Raising a lower bound with dressed operators: 4 electrons in 4 orbitals of the molecule COC(N)N with its C1–O–C3 angle at 180°

The molecule C₂H₈N₂O (SMILES COC(N)N, with its heavy atoms numbered from the left), with its C1–O–C3 angle set to 180°. Bond lengths in Å: C1–O, O–C3 1.41; C1–H7 1.10. We keep 4 electrons in 4 localized RHF/6-31G* orbitals, and freeze the other 38. Filled in the mean field: 1 = σ(C1–O–C3), 2 = σ(C1–H7). Empty: 3 = σ*(C1–O), 4 = σ*(C1–H7).

Let a_p and b_p remove an up and a down electron from orbital p, and E_pq = a_p†a_q + b_p†b_q. Then H = Σ h_pq E_pq + ½ Σ (pq|rs) (E_pq E_rs − δ_qr E_ps) is defined by these rounded integrals, with h_pq = h_qp and (pq|rs) = (qp|rs) = (rs|pq). Any others are set to zero. That can drop small repulsion integrals, apart from their mean field, which we add to h. With that and the rounding, this H is only a model of the active space. Energies are in millihartree.
h11 = −2084, h22 = −2029, h33 = −1331, h44 = −1156, h12 = −99, h13 = −56, h14 = −31, h23 = −60, h24 = −130, h34 = −45
(11|11) = 654, (11|22) = 329, (11|33) = 582, (11|44) = 338, (22|22) = 702, (22|33) = 450, (22|44) = 637, (33|33) = 671, (33|44) = 459, (44|44) = 628
(12|12) = 8, (13|13) = 130, (14|14) = 9, (23|23) = 27, (24|24) = 156, (34|34) = 27
(11|12) = 8, (11|13) = −88, (11|14) = −4, (11|23) = 31, (11|24) = 67, (11|34) = 16, (22|12) = 16, (22|13) = 78, (22|14) = 22, (22|23) = 7, (22|24) = 2, (22|34) = 15, (33|12) = 14, (33|13) = 3, (33|23) = 23, (33|24) = 112, (33|34) = 7, (44|12) = 12, (44|13) = 78, (44|14) = 16, (44|23) = 3, (44|24) = −7, (44|34) = 8
(12|13) = 9, (12|14) = 7, (12|23) = 13, (12|24) = 9, (12|34) = 11, (13|14) = 8, (13|24) = 32, (13|34) = −5, (14|23) = 11, (14|34) = 13, (23|24) = 7, (23|34) = 22, (24|34) = −6

E₀ is the lowest energy of this finite-basis H for N↑ = 2 up and N↓ = 2 down electrons. Write u_p = a_p†a_p and d_p = b_p†b_p for the occupations. ⟨H⟩ is linear in the moments, the expectation values of normal-ordered products, which make up the reduced density matrices (RDMs). As H is real, we can take the state to be real, so that a product and its adjoint have the same moment. We also average every state over exchanging up and down, so that ⟨d1⟩ = ⟨u1⟩ and so on. Minimizing ⟨H⟩ over all values of the moments that meet a chosen set of necessary conditions is a semidefinite program, and gives a lower bound (the variational 2-RDM method, or bootstrap).

The N-representability conditions that we impose are:
- Sum rules: ⟨(N↑ − 2)X⟩ = ⟨(N↓ − 2)X⟩ = 0, where X is 1, a_p†a_q or b_p†b_q.
- Box bounds: a product of occupations has a moment between 0 and 1, and any other moment is within ±0.5.
- ⟨A†A⟩ ≥ 0 for each single operator A that is a product of one or two creators or annihilators.
- The square O†O has ⟨O†O⟩ ≥ 0 for every real combination O of the operators in a chosen basis, so that their moment matrix ⟨A†B⟩ is positive semidefinite. It has a block for each way of changing N↑ and N↓, up to exchanging them: a†a (with b†b and 1), a†b, aa, ba, a†a†, a†b†, a and a†. Complete blocks give the P (pair), Q (hole pair) and G (particle–hole) conditions.

This H is small enough to diagonalize, so we do that first. To make a trial state, we take the main kets of the exact lowest state, and optimize and round their amplitudes. This trial state, which we don't normalize, gives an upper bound. In its kets, pq creates the singlet pair a_p†b_q† + a_q†b_p†, and pp creates a_p†b_p†.
ψ = 500|11 22⟩ − 45|11 44⟩ − 33|22 33⟩ − 8|13 24⟩ − 6|11 33⟩ + 4|13 22⟩ − 4|14 23⟩ + 3|33 44⟩ − 2|22 34⟩
Its energy is U ≈ −5594.423, and its correlation energy, counted from its first ket, is 24. The orbitals hold 1.99, 1.98, 0.01 and 0.02 electrons. By the gap we mean U minus the lower bound, and by a gain or loss a rise or fall of the lower bound. We also solve with complete blocks beforehand, and use that bound and E₀ to judge our progress and decide when to stop.

We start with these operators in the basis:
Complete blocks: a†b, ba, a†a†, a†b†
The bound is then −5612.17.

The solver's cost grows with the size of the moment matrix, so here we add dressed operators: fixed combinations of up to 5 terms, each of which takes only one row. To find candidates, we take the matrix that each block would have if it were complete, as 1 − θ times its value at the minimizer plus θ times its value in ψ. We search it for small submatrices with a negative eigenvalue, and round the lowest eigenvectors of the most promising. There are three ways to use each: imposing only its own square, adding it to the basis as one operator, so that it can mix with the others in its block, and adding each of its terms separately. Each way includes the one before. At each step we try each candidate as one operator, and keep the one that gains most. Afterwards we compare the three ways for the winner and a random sample of the others. Choices are made before rounding, and ties or very near ties are broken arbitrarily. Gains, losses and computed bounds follow from the rounded gaps, so a very small gain or loss shows as zero. Moments, matrix entries, weights and other diagnostics are each rounded from unrounded values, so they can disagree in the last digits, or show as zero when small. Numbers are computed in floating point unless they are called proved. Proved bounds are rounded outwards, and the windows between them come from the printed numbers, as do percentages. By the minimizer we mean the optimal moments, taken near their analytic centre if they aren't unique.

The dual solution is a certificate: it writes ⟨H⟩ as the bound plus nonnegative terms, such as weighted squares. A term's slack is its value in ψ, so the slacks add up to the gap and show where the bound, or ψ, falls short. In a tight certificate, an operator's square can therefore have a large weight only if the operator nearly annihilates ψ. A certificate's split into squares isn't unique, so squares that we quote in different places can come from different splits. If a square averages to −v at the minimizer, forcing it up to zero should raise the bound by about kv²/2, where k is its stiffness. A new operator often gains more than that, since it allows other squares too. One extra solve gives the stiffness of every square: 1/k = gᵀ(∇²Φ)⁻¹g, where g is the gradient of that average with respect to the independent moments, and Φ = −μ Σ log det is the interior-point solver's barrier, summed over the blocks and scalar inequalities, at the central path's point with μ = gap/200.

Step 1. The gap is 17.75. We try 6 candidates, and show 4.
Terms with most slack, taking at most one from each block: the square of a1†a2† − 0.13 a1†a4† + 0.11 a3†a4† + 0.08 a1†a3† + … with weight 399 has 3.9; the square of a1†b4 − 0.94 a1†b3 + 0.9 a2†b4 + 0.65 a2†b3 + … with weight 126 has 1.9; the square of a1†b1† + 0.33 a1†b2† + 0.33 a2†b1† − 0.18 a2†b2† + … with weight 438 has 1.2.
The off-diagonal moments that lower the minimizer's energy most, relative to ψ, are ⟨a1†b2†b4a3⟩ = −0.11 (−0.02 in ψ; coefficient 128 in ⟨H⟩, counting every term with this moment), ⟨a1†b1†b3a3⟩ = −0.11 (−0.07 in ψ; coefficient 260 in ⟨H⟩) and ⟨a1†a2†a4a3⟩ = −0.11 (−0.01 in ψ; coefficient 84 in ⟨H⟩).
The minimizer has ⟨a1†a2†a4a3⟩ = −0.106 (−0.01 in ψ; coefficient 84 in ⟨H⟩), ⟨a1†b2†b4a3⟩ = −0.106 (−0.02 in ψ; coefficient 128 in ⟨H⟩), ⟨u1⟩ = 0.99, ⟨u4⟩ = 0.011, ⟨u1u3⟩ = 0, ⟨u2u4⟩ = 0, ⟨a1†b3†b1a3⟩ = 0.00 and ⟨a2†b4†b2a4⟩ = 0. For O = a2†a4 + b2†b4 + 0.2 a3†a1 + 0.2 b3†b1,
⟨O†O⟩ = 2[⟨u4⟩ − ⟨u2u4⟩] + 0.08[⟨u1⟩ − ⟨u1u3⟩] + 2⟨a2†b4†b2a4⟩ + 0.8⟨a1†a2†a4a3⟩ + 0.8⟨a1†b2†b4a3⟩ + 0.08⟨a1†b3†b1a3⟩ = 0.022 + 0.079 + 0.000 − 0.085 − 0.085 + 0.000 = −0.069, against 0.078 in ψ.
θ | O | ⟨O†O⟩ | in ψ | k | kv²/2 | gain from its square | as one operator | as separate terms
0 | b2†b4 + 0.8 a2†a4 + 0.2 a3†a1 + 0.2 b3†b1 + 0.1 a4†a2 | −0.066 | 0.069 | 2700 | 5.9 | 5.20 | 5.20 | 13.33
0 | a2†a4 + b2†b4 + 0.2 a3†a1 + 0.2 b3†b1 | −0.069 | 0.078 | 2400 | 5.7 | 4.80 | 4.80 | 6.30
0.7 | a1†a3 + a2†a4 + 0.1 b3†b1 + 0.1 b4†b2 | −0.042 | 0.0006 | 9600 | 8.5 | 10.01 | 10.01 | 10.10
0 | a2†a4 + 0.8 b2†b4 + 0.2 a3†a1 + 0.2 b3†b1 + 0.1 b4†b2 | −0.066 | 0.069 | 2700 | 5.9 | 5.20 | 5.20 | 13.33
We keep a1†a3 + a2†a4 + 0.1 b3†b1 + 0.1 b4†b2. To see why a2†a4 and b4†b2 go together, note that a2†a4|11 44⟩ = b4†b2|11 22⟩. These kets have amplitudes −45 and 500 in ψ, so they cancel in a2†a4 + 0.09 b4†b2. Its square averages to 0.00032 in ψ, against 0.0083 for a2†a4 alone.

Step 2. The gap is 7.74. We try 6 candidates, and show 4.
Slack in each block or other part of the certificate, leaving out any that rounds to zero: a†a 0.2, a†b 0.6, ba 1.3, a†a† 4.6, a†b† 1.0.
Off the diagonal, the energy is lowered most by ⟨a1†a2†a4a3⟩ = −0.08 (−0.01 in ψ; coefficient 84 in ⟨H⟩), ⟨a1†b1†b3a3⟩ = −0.087 (−0.066 in ψ; coefficient 260 in ⟨H⟩), ⟨a2†b2†b4a4⟩ = −0.102 (−0.089 in ψ; coefficient 312 in ⟨H⟩) and ⟨d1a1†a3⟩ = 0.014 (0.008 in ψ; coefficient −352 in ⟨H⟩).
The minimizer has ⟨a1†a2†a4a3⟩ = −0.08 (−0.01 in ψ; coefficient 84 in ⟨H⟩) and ⟨a1†b4†b2a3⟩ = −0.003 (0.001 in ψ; coefficient 128 in ⟨H⟩). For A = a2†a4, B = b1†b3 and C = b4†b2,
⟨A†A⟩ = ⟨u4⟩ − ⟨u2u4⟩ = 0.011
⟨A†B⟩ = ⟨a1†b4†b2a3⟩ = −0.003, ⟨B†B⟩ = ⟨u3⟩ − ⟨u1u3⟩ = 0.008
⟨A†C⟩ = ⟨a2†b2†b4a4⟩ = −0.102, ⟨B†C⟩ = ⟨a1†a2†a4a3⟩ = −0.076, ⟨C†C⟩ = ⟨u2⟩ − ⟨u2u4⟩ = 0.99
So O = A + 0.9B + 0.2C has ⟨O†O⟩ = −0.016, against 0.016 in ψ.
θ | O | ⟨O†O⟩ | in ψ | k | kv²/2 | gain from its square | as one operator | as separate terms
0 | a2†a4 + b1†b3 + 0.2 a3†a1 + 0.2 b4†b2 | −0.045 | 0.027 | 1600 | 1.6 | 1.37 | 3.22 | 3.58
0 | b2†b4 + 0.9 a1†a3 + 0.2 a4†a2 | −0.017 | 0.016 | 5400 | 0.78 | 0.75 | 2.26 | 3.62
0 | a2†a4 + 0.9 b1†b3 + 0.2 b4†b2 | −0.016 | 0.016 | 5400 | 0.69 | 0.75 | 1.88 | 1.96
0 | a1†a4 − b1†b4 − 0.1 a3†a2 + 0.1 b3†b2 | −0.0064 | 0.014 | 11000 | 0.23 | 0.25 | 0.31 | 0.51
We keep a2†a4 + b1†b3 + 0.2 a3†a1 + 0.2 b4†b2. Since b1†b3 puts an electron into the nearly full σ(C1–O–C3), it nearly annihilates ψ, and its square averages to only 0.0047 there.

Step 3. The gap is 4.52. We try 5 candidates.
Slack by part: a†a 0.68, a†b 0.47, ba 1.14, a†a† 1.84, a†b† 0.39.
Terms with most slack: the square of a1†a4† + 0.82 a2†a3† + 0.41 a2†a4† + 0.28 a1†a3† + … with weight 259 has 1.6; the square of a2†a4 + 0.71 a1†a3 + 0.29 b1†b3 + 0.13 b4†b2 + … with weight 355 has 0.7; the square of b4a2 + b2a4 + 0.43 b3a3 − 0.35 b4a4 + … with weight 190 has 0.36.
Off the diagonal, the energy is lowered most by ⟨a1†b1†b3a3⟩ = −0.077 (−0.066 in ψ; coefficient 260 in ⟨H⟩), ⟨a1†b2†b4a3⟩ = −0.033 (−0.016 in ψ; coefficient 128 in ⟨H⟩), ⟨d1a1†a3⟩ = 0.012 (0.008 in ψ; coefficient −352 in ⟨H⟩) and ⟨a2†b2†b4a4⟩ = −0.094 (−0.089 in ψ; coefficient 312 in ⟨H⟩).
The minimizer has ⟨a1†a4†a3a2⟩ = −0.007 (−0.002 in ψ; coefficient −84 in ⟨H⟩). For A = b2†b4, B = b1†b3 and C = a4†a2,
⟨A†A⟩ = ⟨u4⟩ − ⟨u2u4⟩ = 0.0092
⟨A†B⟩ = −⟨a1†a4†a3a2⟩ = 0.0071, ⟨B†B⟩ = ⟨u3⟩ − ⟨u1u3⟩ = 0.0064
⟨A†C⟩ = ⟨a2†b2†b4a4⟩ = −0.094, ⟨B†C⟩ = ⟨a1†b2†b4a3⟩ = −0.033, ⟨C†C⟩ = ⟨u2⟩ − ⟨u2u4⟩ = 0.99
So O = A − 0.6B + 0.08C has ⟨O†O⟩ = −0.0026, against 0.00069 in ψ.
θ | O | ⟨O†O⟩ | in ψ | k | kv²/2 | gain from its square | as one operator | as separate terms
0 | u1 − u4 − d2 + d3 | −0.011 | 0.0012 | 6100 | 0.37 | 0.34 | 0.39 | 0.54
0.7 | u2 − d2 + 0.9 u1 − 0.9 d1 | −0.0093 | 0.00056 | 8100 | 0.35 | 0.33 | 0.39 | 0.47
0 | a2†a4 − 0.6 a1†a3 + 0.08 b4†b2 | −0.0025 | 0.00069 | 390000 | 1.2 | 0.89 | 1.26 | 1.54
0 | b2†b4 − 0.6 b1†b3 + 0.08 a4†a2 | −0.0026 | 0.00069 | 390000 | 1.3 | 0.89 | 1.55 | 1.70
0 | a2†a4 + 0.6 b1†b3 − 0.5 a1†a3 + 0.1 b4†b2 + 0.06 a3†a1 | −0.0046 | 0.00068 | 52000 | 0.55 | 0.52 | 0.58 | 1.58
We keep b2†b4 − 0.6 b1†b3 + 0.08 a4†a2. Note that b2†b4|11 44⟩ = a4†a2|11 22⟩. These kets have amplitudes −45 and 500 in ψ, so they cancel in b2†b4 + 0.09 a4†a2. Its square averages to 0.00032 in ψ, against 0.0083 for b2†b4 alone.

Step 4. The gap is 2.968. We try 6 candidates, and show 5.
Terms with most slack: the square of b3a2 − b2a3 + 0.63 b4a1 − 0.63 b1a4 + … with weight 47 has 0.5; the square of a2†a4† − 0.41 a1†a3† − 0.19 a1†a2† + 0.18 a1†a4† + … with weight 685 has 0.33.
The minimizer has ⟨a1†a4†a3a2⟩ = −0.0052 (−0.0025 in ψ; coefficient −84 in ⟨H⟩) and ⟨a1†b4†b3a2⟩ = −0.0032 (−0.0012 in ψ; coefficient 44 in ⟨H⟩). For A = a4†a3, B = b4†b3, C = a2†a1 and D = b2†b1,
⟨A†A⟩ = ⟨u3⟩ − ⟨u3u4⟩ = 0.0043
⟨A†B⟩ = ⟨a3†b4†b3a4⟩ = 0, ⟨B†B⟩ = ⟨u3⟩ − ⟨u3u4⟩ = 0.0043
⟨A†C⟩ = ⟨a1†a4†a3a2⟩ = −0.0052, ⟨B†C⟩ = ⟨a1†b4†b3a2⟩ = −0.0032, ⟨C†C⟩ = ⟨u1⟩ − ⟨u1u2⟩ = 0.007
⟨A†D⟩ = ⟨a1†b4†b3a2⟩ = −0.0032, ⟨B†D⟩ = ⟨a1†a4†a3a2⟩ = −0.0052, ⟨C†D⟩ = ⟨a1†b2†b1a2⟩ = −0.0001, ⟨D†D⟩ = ⟨u1⟩ − ⟨u1u2⟩ = 0.007
So O = A + B + 0.8C + 0.8D has ⟨O†O⟩ = −0.0094, against 0.010 in ψ.
θ | O | ⟨O†O⟩ | in ψ | k | kv²/2 | gain from its square | as one operator | as separate terms
0 | a1†a2 + b1†b2 + 0.8 a3†a4 + 0.8 b3†b4 | −0.0090 | 0.0091 | 5200 | 0.21 | 0.129 | 0.136 | 0.139
0.7 | b1†b3 + 0.6 u2 − 0.6 d2 + 0.07 a3†a1 + 0.02 a4†a2 | −0.0038 | 0.00046 | 23000 | 0.17 | 0.093 | 0.121 | 0.367
0.7 | b1†b3 + 0.8 u2 − 0.8 d2 + 0.07 a3†a1 | −0.0042 | 0.00090 | 13000 | 0.11 | 0.066 | 0.135 | 0.286
0 | a4†a3 + b4†b3 + 0.8 a2†a1 + 0.8 b2†b1 | −0.0094 | 0.010 | 5300 | 0.23 | 0.130 | 0.137 | 0.141
0 | u2 − d2 − 0.4 a1†a3 + 0.4 b1†b3 | −0.0032 | 0.0022 | 10000 | 0.051 | 0.035 | 0.092 | 0.393
We keep a4†a3 + b4†b3 + 0.8 a2†a1 + 0.8 b2†b1. Since b2†b1 puts an electron into the nearly full σ(C1–H7), it nearly annihilates ψ, and its square averages to only 0.0084 there.

Step 5. The gap is 2.831. We try 8 candidates, and show 5.
Slack by part: a†a 0.62, a†b 0.52, ba 0.70, a†a† 0.42, a†b† 0.57.
The minimizer has ⟨u3d3⟩ = 0.0064 (0.0045 in ψ), ⟨u2u3⟩ = 0.0054 (0.0046 in ψ), ⟨u2⟩ = 0.9900, ⟨u3⟩ = 0.0066, ⟨u2d2⟩ = 0.9900 and ⟨u2d3⟩ = 0.0042. For O = u2 − d2 − 0.9 u3 + 0.9 d3,
⟨O†O⟩ = 2⟨u2⟩ + 1.62⟨u3⟩ − 2⟨u2d2⟩ − 3.6⟨u2u3⟩ + 3.6⟨u2d3⟩ − 1.62⟨u3d3⟩ = 1.9800 + 0.0107 − 1.9800 − 0.0194 + 0.0151 − 0.0104 = −0.0040, against 0.0010 in ψ.
θ | O | ⟨O†O⟩ | in ψ | k | kv²/2 | gain from its square | as one operator | as separate terms
0 | a2†a4 + 0.4 u3 + 0.1 b4†b2 + 0.03 b3†b1 | −0.0012 | 0.0011 | 200000 | 0.14 | 0.109 | 0.403 | 0.478
0.7 | a2†a4 − 0.2 b1†b3 + 0.09 b4†b2 + 0.02 b3†b1 | −0.00063 | 0.000074 | 340000 | 0.067 | 0.083 | 0.148 | 0.356
0 | u2 − d2 − 0.9 u3 + 0.9 d3 | −0.0040 | 0.0010 | 4600 | 0.037 | 0.032 | 0.194 | 0.476
0 | a1†a2 + b1†b2 + 0.8 b3†b4 + 0.7 a3†a4 − 0.4 a4†a3 | −0.00052 | 0.0089 | 53000 | 0.007 | 0.014 | 0.175 | 0.194
0 | u2 − d2 + 0.2 d3 | −0.00016 | 0.00090 | 130000 | 0.002 | 0.004 | 0.025 | 0.376
We keep a2†a4 + 0.4 u3 + 0.1 b4†b2 + 0.03 b3†b1.

Step 6. The gap is 2.428. We try 5 candidates.
The minimizer has ⟨u3d3⟩ = 0.00566 (0.0045 in ψ), ⟨u3d4⟩ = 0.00279 (0.0004 in ψ), ⟨u3⟩ = 0.00579, ⟨u4⟩ = 0.0098 and ⟨u3u4⟩ = 0.0002. For O = u3 − 0.9 d3 − 0.3 d4,
⟨O†O⟩ = 1.81⟨u3⟩ + 0.09⟨u4⟩ − 1.8⟨u3d3⟩ − 0.6⟨u3d4⟩ + 0.54⟨u3u4⟩ = 0.01048 + 0.00088 − 0.01019 − 0.00167 + 0.00011 = −0.00039, against 0.0015 in ψ.
θ | O | ⟨O†O⟩ | in ψ | k | kv²/2 | gain from its square | as one operator | as separate terms
0 | u2 − u3 − d2 + d3 | −0.010 | 0.0012 | 4900 | 0.25 | 0.221 | 0.225 | 0.296
0.7 | u3 − d3 + 0.9 u4 − 0.9 d4 | −0.0078 | 0.00059 | 7200 | 0.22 | 0.209 | 0.214 | 0.277
0 | a2†a3 + 0.02 b3†b2 | −0.00031 | 0.00023 | 360000 | 0.017 | 0.039 | 0.083 | 0.088
0 | b2†b3 + 0.02 a3†a2 | −0.00031 | 0.00023 | 360000 | 0.017 | 0.039 | 0.102 | 0.118
0 | u3 − 0.9 d3 − 0.3 d4 | −0.00039 | 0.0015 | 180000 | 0.014 | 0.023 | 0.066 | 0.133
We keep u2 − u3 − d2 + d3. Note that d2|11 22⟩ = u2|11 22⟩. So this ket of ψ is annihilated by d2 − u2. Its square averages to 0.001 in ψ, against 1.0 for d2 alone.

Step 7. The gap is 2.203. We try 6 candidates, and show 5.
Terms with most slack: the square of a4†a3 + b4†b3 − 0.94 u3 + 0.89 u2 + … with weight 40 has 0.43; the square of a1†b3† + a3†b1† − 0.6 a1†b1† + 0.14 a2†b2† + … with weight 288 has 0.33.
The minimizer has ⟨u3d4⟩ = 0.00166 (0.0004 in ψ), ⟨u1⟩ = 0.99451, ⟨u2⟩ = 0.99049, ⟨u3⟩ = 0.00550, ⟨u4⟩ = 0.00951, ⟨u1u3⟩ = 0.00002, ⟨u1d2⟩ = 0.98665, ⟨u1d4⟩ = 0.00821, ⟨u2u4⟩ = 0.00001 and ⟨u2d3⟩ = 0.00391. For O = u2 + u4 − d1 − d3,
⟨O†O⟩ = ⟨u2⟩ + ⟨u4⟩ + ⟨u1⟩ + ⟨u3⟩ + 2⟨u2u4⟩ − 2⟨u1d2⟩ − 2⟨u2d3⟩ − 2⟨u1d4⟩ − 2⟨u3d4⟩ + 2⟨u1u3⟩ = 2.00001 (diagonal) − 2.00080 (cross terms) = −0.00079, against 0.00060 in ψ.
θ | O | ⟨O†O⟩ | in ψ | k | kv²/2 | gain from its square | as one operator | as separate terms
0 | a4†a3 + 0.9 b4†b3 + 0.7 a2†a1 + 0.6 b2†b1 − 0.3 b3†b4 | −0.00061 | 0.0077 | 140000 | 0.026 | 0.025 | 0.046 | 0.062
0.7 | b1†b3 + 0.5 a2†a4 − 0.2 b2†b4 + 0.07 a3†a1 + 0.06 b4†b2 | −0.0010 | 0.00019 | 440000 | 0.22 | 0.113 | 0.218 | 0.376
0 | u2 + u4 − d1 − d3 | −0.00079 | 0.00060 | 91000 | 0.028 | 0.052 | 0.064 | 0.126
0 | a1†a2 + b1†b2 + 0.8 a3†a4 + 0.7 b3†b4 − 0.4 b4†b3 | −0.00072 | 0.0089 | 74000 | 0.019 | 0.024 | 0.253 | 0.260
0 | u1 − d2 + d3 − 0.5 u4 − 0.5 d4 | −0.00090 | 0.0012 | 39000 | 0.016 | 0.033 | 0.065 | 0.122
We keep a1†a2 + b1†b2 + 0.8 a3†a4 + 0.7 b3†b4 − 0.4 b4†b3.

Step 8. The gap is 1.950. We try 7 candidates, and show 5.
The minimizer has ⟨u3d4⟩ = 0.00129 (0.0004 in ψ), ⟨u1⟩ = 0.99455, ⟨u2⟩ = 0.99076, ⟨u3⟩ = 0.00545, ⟨u4⟩ = 0.00923, ⟨u1u3⟩ = 0.00002, ⟨u1d2⟩ = 0.98661, ⟨u1d4⟩ = 0.00830, ⟨u2u4⟩ = 0.00001 and ⟨u2d3⟩ = 0.00432. For O = u2 + u4 − d1 − d3,
⟨O†O⟩ = ⟨u2⟩ + ⟨u4⟩ + ⟨u1⟩ + ⟨u3⟩ + 2⟨u2u4⟩ − 2⟨u1d2⟩ − 2⟨u2d3⟩ − 2⟨u1d4⟩ − 2⟨u3d4⟩ + 2⟨u1u3⟩ = 1.99999 (diagonal) − 2.00098 (cross terms) = −0.00099, against 0.00060 in ψ.
θ | O | ⟨O†O⟩ | in ψ | k | kv²/2 | gain from its square | as one operator | as separate terms
0 | u2 + u4 − d1 − d3 | −0.0010 | 0.00060 | 110000 | 0.055 | 0.092 | 0.180 | 0.260
0 | a1†a4 − b1†b4 + 0.4 a2†a3 + 0.05 b3†b2 − 0.04 a3†a2 | −0.0020 | 0.0015 | 23000 | 0.046 | 0.051 | 0.078 | 0.143
0.7 | a1†a3 + 0.5 b2†b4 − 0.2 a2†a4 + 0.07 b3†b1 + 0.06 a4†a2 | −0.0010 | 0.00019 | 370000 | 0.19 | 0.107 | 0.263 | 0.462
0.7 | a1†a4 − b1†b4 − 0.02 a3†a2 + 0.02 b3†b2 | −0.00081 | 0.00013 | 39000 | 0.013 | 0.017 | 0.042 | 0.109
0 | b1†b3 + 0.7 a2†a4 + 0.1 b4†b2 + 0.09 a3†a1 | −0.00072 | 0.0016 | 130000 | 0.034 | 0.024 | 0.109 | 0.169
We keep a1†a3 + 0.5 b2†b4 − 0.2 a2†a4 + 0.07 b3†b1 + 0.06 a4†a2. Note that a1†a3|22 33⟩ = b3†b1|11 22⟩. These kets have amplitudes −33 and 500 in ψ, so they cancel in a1†a3 + 0.066 b3†b1. Its square averages to 0.00040 in ψ, against 0.0047 for a1†a3 alone.

Step 9. The gap is 1.687. We try 8 candidates, and show 6.
Slack by part: a†a 0.65, a†b 0.14, ba 0.27, a†a† 0.22, a†b† 0.41.
The minimizer has ⟨u3d4⟩ = 0.00102 (0.0004 in ψ), ⟨u1d4⟩ = 0.00853 (0.0081 in ψ), ⟨u1⟩ = 0.99465, ⟨u2⟩ = 0.99081, ⟨u3⟩ = 0.00536, ⟨u4⟩ = 0.00918, ⟨u1u3⟩ = 0.00001, ⟨u1d2⟩ = 0.98644, ⟨u2u4⟩ = 0.00001 and ⟨u2d3⟩ = 0.00448. For O = u1 + u3 − d2 − d4,
⟨O†O⟩ = ⟨u1⟩ + ⟨u3⟩ + ⟨u2⟩ + ⟨u4⟩ + 2⟨u1u3⟩ − 2⟨u1d2⟩ − 2⟨u1d4⟩ − 2⟨u2d3⟩ − 2⟨u3d4⟩ + 2⟨u2u4⟩ = 2.00000 (diagonal) − 2.00090 (cross terms) = −0.00090, against 0.00060 in ψ.
θ | O | ⟨O†O⟩ | in ψ | k | kv²/2 | gain from its square | as one operator | as separate terms
0 | a1†a4 − b1†b4 − 0.04 a3†a2 + 0.04 b3†b2 | −0.0010 | 0.0012 | 18000 | 0.009 | 0.008 | 0.018 | 0.061
0 | a2†a3 − 0.8 b2†b3 − 0.03 a4†a1 + 0.03 b4†b1 + 0.02 b3†b2 | −0.0011 | 0.00068 | 39000 | 0.024 | 0.023 | 0.046 | 0.091
0.7 | a1†a4 − b1†b4 + 0.5 a2†a3 + 0.03 b3†b2 − 0.02 a3†a2 | −0.0011 | 0.00021 | 25000 | 0.015 | 0.013 | 0.037 | 0.078
0 | u1 + u3 − d2 − d4 | −0.00090 | 0.00060 | 100000 | 0.041 | 0.061 | 0.148 | 0.312
0 | a1†a4 − b1†b4 − 0.5 b2†b3 − 0.04 a3†a2 + 0.04 b3†b2 | −0.0015 | 0.0010 | 17000 | 0.019 | 0.017 | 0.021 | 0.081
0 | a2†a4 + 0.34 a2†a3 + 0.095 b4†b2 + 0.02 a3†a1 + 0.013 b3†b1 | −0.000052 | 0.00023 | 300000 | <0.001 | 0.000 | 0.044 | 0.205
We keep u1 + u3 − d2 − d4. Note that d2|11 22⟩ = u1|11 22⟩. So this ket of ψ is annihilated by d2 − u1. Its square averages to 0.013 in ψ, against 1.0 for d2 alone.

Step 10. The gap is 1.539. We try 3 candidates.
Terms with most slack: the square of d2 − 0.73 u1 + 0.73 d4 − 0.45 u3 + … with weight 267 has 0.38; the square of a3†b3 + 0.23 a4†b4 − 0.17 a2†b2 − 0.16 a1†b1 + … with weight 378 has 0.17.
θ | O | ⟨O†O⟩ | in ψ | k | kv²/2 | gain from its square | as one operator | as separate terms
0 | a1†a3 + 0.5 a1†a4 + 0.07 b3†b1 + 0.01 a4†a2 + 0.01 b4†b2 | −0.00026 | 0.00017 | 300000 | 0.010 | 0.016 | 0.060 | 0.221
0 | a2†a4 + 0.094 b4†b2 + 0.014 b3†b1 + 0.013 a3†a1 | −0.000046 | 0.000057 | 3900000 | 0.004 | 0.006 | 0.120 | 0.163
0 | a2†a4 + 0.24 a1†a4 + 0.09 b4†b2 + 0.016 b3†b1 + 0.01 a3†a1 | −0.000089 | 0.000026 | 670000 | 0.003 | 0.003 | 0.089 | 0.221
We keep a2†a4 + 0.094 b4†b2 + 0.014 b3†b1 + 0.013 a3†a1.

Step 11. The gap is 1.419. We try 3 candidates.
θ | O | ⟨O†O⟩ | in ψ | k | kv²/2 | gain from its square | as one operator | as separate terms
0 | a1†a3 + 0.5 a1†a4 + 0.07 b3†b1 + 0.02 b4†b2 − 0.01 u2 | −0.00034 | 0.00015 | 260000 | 0.015 | 0.020 | 0.099 | 0.292
0 | a1†a3 + 0.5 a1†a4 + 0.07 b3†b1 + 0.02 b4†b2 | −0.00017 | 0.00021 | 250000 | 0.004 | 0.005 | 0.045 | 0.101
0 | a1†a3 + 0.5 a1†a4 + 0.07 b3†b1 + 0.02 b4†b2 + 0.01 a4†a2 | −0.00028 | 0.00015 | 300000 | 0.012 | 0.017 | 0.048 | 0.101
We keep a1†a3 + 0.5 a1†a4 + 0.07 b3†b1 + 0.02 b4†b2 − 0.01 u2.

With 11 dressed operators, the bound is −5595.743 and the gap is 1.320. We stop here, because the gap meets our target of 1.375. We did try 4 more candidates, which would have gained up to 0.075, but we leave them out. The operators' squares alone would leave a gap of 3.06, and their separate terms (23 operators) would leave 1.095.
For comparison, a greedy search with up to 11 plain operators picks these, with the gap after each: a2†a4, a3†a1 and b4†b2 → 11.65; b3†b1 → 5.04; a1†a3 → 3.99; b1†b3 → 2.944; u3 → 2.629; a4†a2 → 2.451; d1 → 2.269; b2†b4 → 2.210. It takes one more step, to a gap of 2.184 with 11 operators added in all, but we undo it because it gains less per operator than this search's threshold for a last step, about 1.4% of the gap. For the dressed operators the threshold was 0.5%, so the comparison isn't on equal terms.

Completing every block, which gives all of P, Q and G, would leave a gap of 0.992. Adding the T1 and T2 conditions as well, ⟨O†O + OO†⟩ ≥ 0 for every cubic O, would leave 0.169.

The sum-of-squares certificate for the conditions that we chose, rounded to rational numbers and verified in exact arithmetic, proves E₀ ≥ −5595.743. These are some of its main squares:
weight | operator | slack
520 | b3a3 + 0.14 b4a4 + 0.1 b3a1 + 0.1 b1a3 + … | 0.04
428 | a2†b2† + 0.11 a1†b1† + 0.09 a4†b4† + 0.03 a3†b3† + … | 0.05
351 | a1†b3 + 0.15 a2†b4 + 0.13 a1†b1 − 0.08 a2†b2 + … | 0.02
258 | a2†b4 + 0.33 a4†b4 + 0.28 a2†b2 − 0.11 a1†b1 + … | 0.04
107 | b4a4 − 0.33 b2a4 + 0.14 b3a4 + 0.13 b4a3 + … | 0.01
32 | a1†b1† + 0.12 a1†b2† + 0.12 a2†b4† + 0.12 a2†b1† + … | 0.003

With the trial state, we have proved −5595.743 ≤ E₀ ≤ −5594.422, a window of 1.321, or 5.5% of ψ's correlation energy. Our earlier diagonalization gave E₀ ≈ −5594.592, so the lower bound is off by 1.151 and the upper by 0.170.